Charge transfer with four strictly correlated electrons on 8 sites of a body-centred cubic lattice

A finite lattice model has four electrons, at most one per site. With coordinates in units of 1/√3, the sites are A (2,0,0), B (0,2,0), C (2,2,0), D (2,4,0), E (1,3,1), F (0,2,2), G (2,4,2), H (1,1,3). The softened Coulomb pair energy 120/√(r² + 1) is rounded to w = 85, 79, 63, 56, 54, 48, 44, 43 at squared distances r² = 1, 4/3, 8/3, 11/3, 4, 16/3, 19/3, 20/3. For 0 ≤ x ≤ 0.55 the mean occupations are ρ = A 0.2 + x, B 0.5, C 0.5, D 0.55 − x, E 1 − x, F 0.5, G 0.5, H 0.25 + x. A plan is a mixture of configurations (lists of occupied sites) with these means, and V(x) is the least mean repulsion of any plan.

The pair energies are
   B  C  D  E  F  G  H
A 63 79 48 56 54 43 56
B    79 63 85 79 54 56
C       79 85 63 63 56
D          85 54 79 44
E             85 85 63
F                63 85
G                   56

Lower bounds. For a potential u on the sites, let c be the least of repulsion minus summed u over the 70 configurations. Averaging over a plan gives V(x) ≥ c + Σ u_i ρ_i(x), a line of slope u_A + u_H − u_D − u_E. Each u below is optimal at the stated x, and a configuration that attains c is in brackets.
1. At x = 0, u = (0, 60, 69, 69, 112, 53, 62, 7) has c = 382 − 234 = 148 (ADEF) and Σuρ = 273.7 − 174x, so V ≥ 421.7 − 174x.
2. At x = 0.55, u = (16, 36, 52, 0, 58, 56, 7, 35) has c = 379 − 145 = 234 (ABEH) and Σuρ = 145.45 − 7x, so V ≥ 379.45 − 7x.
3. Lines 1 and 2 cross at x ≈ 0.25, where u = (0, 49, 58, 29, 93, 62, 33, 26) has c = 382 − 184 = 198 (ADEF) and Σuρ = 216.45 − 96x, so V ≥ 414.45 − 96x.
4. Lines 1 and 3 cross at x ≈ 0.09, where u = (0, 51, 65, 37, 94, 44, 34, 7) has c = 386 − 179 = 207 (ABEG) and Σuρ = 213.1 − 124x, so V ≥ 420.1 − 124x.
5. Lines 2 and 3 cross at x ≈ 0.39, where u = (0, 29, 38.5, 2, 59.5, 48.5, 6, 18.5) has c = 379 − 107 = 272 (ABEH) and Σuρ = 126.225 − 43x, so V ≥ 398.225 − 43x.
6. Lines 1 and 4 cross at x ≈ 0.03, where u = (0, 51, 65, 51, 94, 44, 48, 7) has c = 386 − 193 = 193 (ABEG) and Σuρ = 227.8 − 138x, so V ≥ 420.8 − 138x.
7. Lines 3 and 4 cross at x ≈ 0.20, where u = (0, 50, 58, 29, 93, 50, 33, 13) has c = 386 − 176 = 210 (ABEG) and Σuρ = 207.7 − 109x, so V ≥ 417.7 − 109x.
8. Lines 3 and 5 cross at x ≈ 0.31, where u = (0, 32, 45, 5, 69, 45, 9, 15) has c = 379 − 116 = 263 (ABEH) and Σuρ = 141 − 59x, so V ≥ 404 − 59x.
9. Lines 2 and 5 cross at x ≈ 0.52, where u = (0, 28, 38, 1, 59, 48, 6, 19) has c = 379 − 106 = 273 (ABEH) and Σuρ = 124.3 − 41x, so V ≥ 397.3 − 41x.
10. Lines 4 and 7 cross at x = 0.16, where u = (0, 51, 59, 31, 94, 50, 34, 13) has c = 386 − 179 = 207 (ABEG) and Σuρ = 211.3 − 112x, so V ≥ 418.3 − 112x.
11. Lines 3 and 8 cross at x ≈ 0.28, where u = (0, 43, 45, 16, 80, 56, 20, 26) has c = 379 − 149 = 230 (ABEH) and Σuρ = 177.3 − 70x, so V ≥ 407.3 − 70x.
12. Lines 5 and 8 cross at x ≈ 0.36, where u = (0, 29, 42, 2, 63, 45, 6, 15) has c = 379 − 107 = 272 (ABEH) and Σuρ = 128.85 − 50x, so V ≥ 400.85 − 50x.

Upper bounds. At both ends, and wherever the highest line changes, a plan attains it:
x = 0: 0.25 BDEH + 0.25 CEFG + 0.2 ADEF + 0.2 BCEG + 0.05 BDEG + 0.05 CDEF costs 0.25·396 + 0.25·444 + 0.2·382 + 0.2·451 + 0.05·451 + 0.05·451 = 421.7.
Lines 1 and 6, x = 0.9/36 = 0.025: 0.275 BDEH + 0.25 CEFG + 0.225 ADEF + 0.225 BCEG + 0.025 CDFG costs 0.275·396 + 0.25·444 + 0.225·382 + 0.225·451 + 0.025·401 = 417.35.
Lines 6 and 4, x = 0.7/14 = 0.05: 0.25 ADEF + 0.25 BDEH + 0.25 CEFG + 0.2 BCEG + 0.05 BCGH costs 0.25·382 + 0.25·396 + 0.25·444 + 0.2·451 + 0.05·364 = 413.9.
Lines 4 and 10, x = 1.8/12 = 0.15: 0.25 ADEF + 0.25 CEFG + 0.15 BCGH + 0.15 BDEH + 0.1 ABEG + 0.1 BCEH costs 0.25·382 + 0.25·444 + 0.15·364 + 0.15·396 + 0.1·386 + 0.1·424 = 401.5.
Lines 10 and 7, x = 0.6/3 = 0.2: 0.35 ADEF + 0.2 BCGH + 0.15 BCEH + 0.15 CEFG + 0.1 BEGH + 0.05 ABEG costs 0.35·382 + 0.2·364 + 0.15·424 + 0.15·444 + 0.1·399 + 0.05·386 = 395.9.
Lines 7 and 3, x = 3.25/13 = 0.25: 0.3 ADEF + 0.25 BCGH + 0.2 BCEH + 0.15 AEFG + 0.05 BEGH + 0.05 CEFG costs 0.3·382 + 0.25·364 + 0.2·424 + 0.15·386 + 0.05·399 + 0.05·444 = 390.45.
Lines 3 and 11, x = 7.15/26 = 0.275: 0.275 ADEF + 0.275 BCGH + 0.2 AEFG + 0.2 BCEH + 0.025 BEGH + 0.025 CEFH costs 0.275·382 + 0.275·364 + 0.2·386 + 0.2·424 + 0.025·399 + 0.025·437 = 388.05.
Lines 11 and 8, x = 3.3/11 = 0.3: 0.3 BCGH + 0.25 ADEF + 0.2 AEFG + 0.15 BCEH + 0.05 ABEH + 0.05 CEFH costs 0.3·364 + 0.25·382 + 0.2·386 + 0.15·424 + 0.05·379 + 0.05·437 = 386.3.
Lines 8 and 12, x = 3.15/9 = 0.35: 0.35 BCGH + 0.2 ADEF + 0.15 ABEH + 0.15 AEFG + 0.1 CEFH + 0.05 ACEF costs 0.35·364 + 0.2·382 + 0.15·379 + 0.15·386 + 0.1·437 + 0.05·422 = 383.35.
Lines 12 and 5, x = 2.625/7 = 0.375: 0.3 BCGH + 0.2 ABEH + 0.175 ADEF + 0.125 AEFG + 0.125 CEFH + 0.075 ACFG costs 0.3·364 + 0.2·379 + 0.175·382 + 0.125·386 + 0.125·437 + 0.075·365 = 382.1.
Lines 5 and 9, x = 0.925/2 = 0.4625: 0.2875 ABEH + 0.2125 BCGH + 0.1625 ACFG + 0.125 AEFG + 0.125 CEFH + 0.0875 ADFH costs 0.2875·379 + 0.2125·364 + 0.1625·365 + 0.125·386 + 0.125·437 + 0.0875·341 = 378.3375.
Lines 9 and 2, x = 17.85/34 = 0.525: 0.275 BCGH + 0.25 AEFH + 0.225 ABEH + 0.225 ACFG + 0.025 ADFH costs 0.275·364 + 0.25·399 + 0.225·379 + 0.225·365 + 0.025·341 = 375.775.
x = 0.55: 0.25 AEFH + 0.25 BCGH + 0.2 ABEH + 0.2 ACFG + 0.05 ABGH + 0.05 ACFH costs 0.25·399 + 0.25·364 + 0.2·379 + 0.2·365 + 0.05·328 + 0.05·393 = 375.6.
Mixing neighbouring plans attains it in between, so V is exact throughout. Its greatest sag below its end-to-end chord is 10.6, and relative to that the largest gap was 118% with 2 lines, 44% with 3 or 4, 8.3% with 5 to 7, 1.8% with 8 to 10 and 0.93% with 11.

At a kink two potentials are optimal, so their difference stops a combination of counts n from fluctuating:
x | slope | in every optimal plan
0.025 | −174 → −138 | 18n(AH) + 14n(C) + 9n(BF) + 4n(G) = 27, and also n(ACH) = 1
0.05 | −138 → −124 | n(DG) = 1
0.15 | −124 → −112 | n(FH) − n(CD) = 0
0.2 | −112 → −109 | n(AFH) − n(D) = 1
0.25 | −109 → −96 | 13n(H) + 12n(F) − n(B) = 12, and also n(FH) = 1
0.275 | −96 → −70 | 13n(AH) + 7n(BF) = 20
0.3 | −70 → −59 | n(AC) = 1
0.35 | −59 → −50 | n(AFH) − n(E) = 1
0.375 | −50 → −43 | n(FH) − n(CE) = 0
0.4625 | −43 → −41 | 2n(H) + n(AG) − n(BD) = 2
0.525 | −41 → −7 | 17n(AH) + 15n(C) + 9n(BF) + 2n(G) = 43, and also n(ACH) = 2
For any bias b between −174 and −138, V(x) − bx is least at x = 0.025.